Effective mass along ∇y from the ground state's density, in an orthorhombic lattice with space group Pnma

In the infinite continuum, H = −∇² + (∇²√ρ)/√ρ has ground state √ρ, where

ρ = 1 + 0.3 C₁ + 0.6 C₂ − 0.2 C₃
C₁ = cos x cos z
C₂ = sin y sin z
C₃ = sin 2x sin y

The coordinates are the phases of the reciprocal basis vectors, in which ∇² = ∂x² + 1.5∂y² + 2∂z². For small k along ∇y the lowest band is φ|k|². Bound φ = m/m*, which is also a mean-field condensate's superfluid fraction at this density.

Bounds are rounded outwards (lower ones down, upper ones up). Percentages come from the printed numbers.

For periodic u, the state √ρ exp(iκ(y + u)) has energy κ²J, where J = ⟨ρ|∇(y + u)|²⟩ is a mean over the cell. The best u is exact to order κ², so φ = min J/1.5. Subdividing the cell proves 0.16 ≤ ρ ≤ 1.84, so φ ≥ 0.16. By Cauchy–Schwarz, any conserved current also gives a lower bound. A uniform one gives φ ≥ 1/⟨1/ρ⟩ ≥ 0.84, and straight streamlines (Leggett) the mean of each line's harmonic mean, φ ≥ 0.88. At fixed y, ρ averages to 1, so no u(y) improves on φ ≤ 1.

Any u has a residual r = ∇·ρ∇(y + u), and correcting it would lower J by exactly ⟨r (−∇·ρ∇)⁻¹ r⟩. Replacing ρ there by its extremes puts the minimum between J − R/0.16 and J − R/1.84, where R = ⟨r (−∇²)⁻¹ r⟩. These nine waves are needed, with −∇²f = tf:

wave | t | mean square
f₁ = cos y sin z | 3.5 | 1/4
f₂ = sin 2x cos y | 5.5 | 1/4
f₃ = sin x cos y cos z | 4.5 | 1/8
f₄ = sin 2y | 6 | 1/2
f₅ = cos x cos y sin 2z | 10.5 | 1/8
f₆ = sin 2x sin 2y sin z | 12 | 1/8
f₇ = sin 3x cos y cos z | 12.5 | 1/8
f₈ = sin 2y cos 2z | 14 | 1/4
f₉ = cos 4x sin 2y | 22 | 1/4

∇y·∇C₁ = 0, ∇y·∇C₂ = 1.5 f₁ and ∇y·∇C₃ = 1.5 f₂. So u = 0 has r = 0.9 f₁ − 0.3 f₂ and R = 0.9²×(1/4)/3.5 + 0.3²×(1/4)/5.5 ≈ 0.06195, giving 0.741 ≤ φ ≤ 0.978, which gains nothing from below. Next vary u in f₁ and f₂.

−∇·(C₁∇f₁) = (11/4) f₅
−∇·(C₂∇f₁) = (3/4) f₄ − (7/4) f₈
−∇·(C₃∇f₁) = (5/2) f₆
−∇·(C₁∇f₂) = (7/4) f₃ + (15/4) f₇
−∇·(C₂∇f₂) = (7/2) f₆
−∇·(C₃∇f₂) = (3/4) f₄ − (11/4) f₉

With coefficients c₁ and c₂, J = 1.5 − 0.45 c₁ + 0.15 c₂ + 0.875 c₁² + 1.375 c₂². Near its minimum, u = 0.26 f₁ − 0.05 f₂ has J ≈ 1.4381 and
r = −0.01 f₁ − 0.025 f₂ + 0.02625 f₃ − 0.1245 f₄ − 0.2145 f₅ + 0.235 f₆ + 0.05625 f₇ + 0.273 f₈ + 0.0275 f₉.
Then R ≈ 0.00384 (its largest parts being 35% from f₈, 34% from f₄ and 15% from f₆), so 0.942 ≤ φ ≤ 0.958. The best u has the symmetry of ∇y·∇ρ, and all such waves up to a cutoff give:

symmetrized waves in u | J/1.5 ≤ | φ ≥ | φ ≤ | width/(1 − φ) | time
3 with t ≤ 5.5 | 0.959 | 0.942 | 0.958 | 36% | 1 ms
7 with t ≤ 10 | 0.958 | 0.946 | 0.957 | 25% | 0.7 ms
16 with t ≤ 17 | 0.9559 | 0.9546 | 0.9558 | 2.7% | 0.8 ms
37 with t ≤ 28 | 0.95563 | 0.95526 | 0.95560 | 0.76% | 1 ms
84 with t ≤ 46.5 | 0.955545 | 0.955504 | 0.955542 | 0.085% | 2 ms
189 with t ≤ 78 | 0.9555343 | 0.9555308 | 0.9555340 | 0.0072% | 5 ms
416 with t ≤ 130.5 | 0.95553333 | 0.95553307 | 0.95553331 | 0.00054% | 12 ms

So 1.04653599 ≤ m*/m ≤ 1.04653626. Second order in ρ − 1 gives 1 − 0.06195/1.5, which is provably too high, by about 7.1% of 1 − φ. Along ∇x, φ lies in [0.9837, 0.9838], so that direction is lighter. Along ∇z, φ lies in [0.9282, 0.9283], so that direction is heavier.

Changing the modulation gives:

ρ | second order | certified φ
1 + 0.15 C₁ + 0.3 C₂ − 0.1 C₃ | 0.9897 | [0.9895, 0.9896]
1 + 0.6 C₂ − 0.2 C₃ | 0.9587 | [0.9560, 0.9561]
1 + 0.3 C₁ − 0.2 C₃ | 0.9973 | [0.9972, 0.9973]
1 + 0.3 C₁ + 0.6 C₂ | 0.9614 | [0.9591, 0.9592]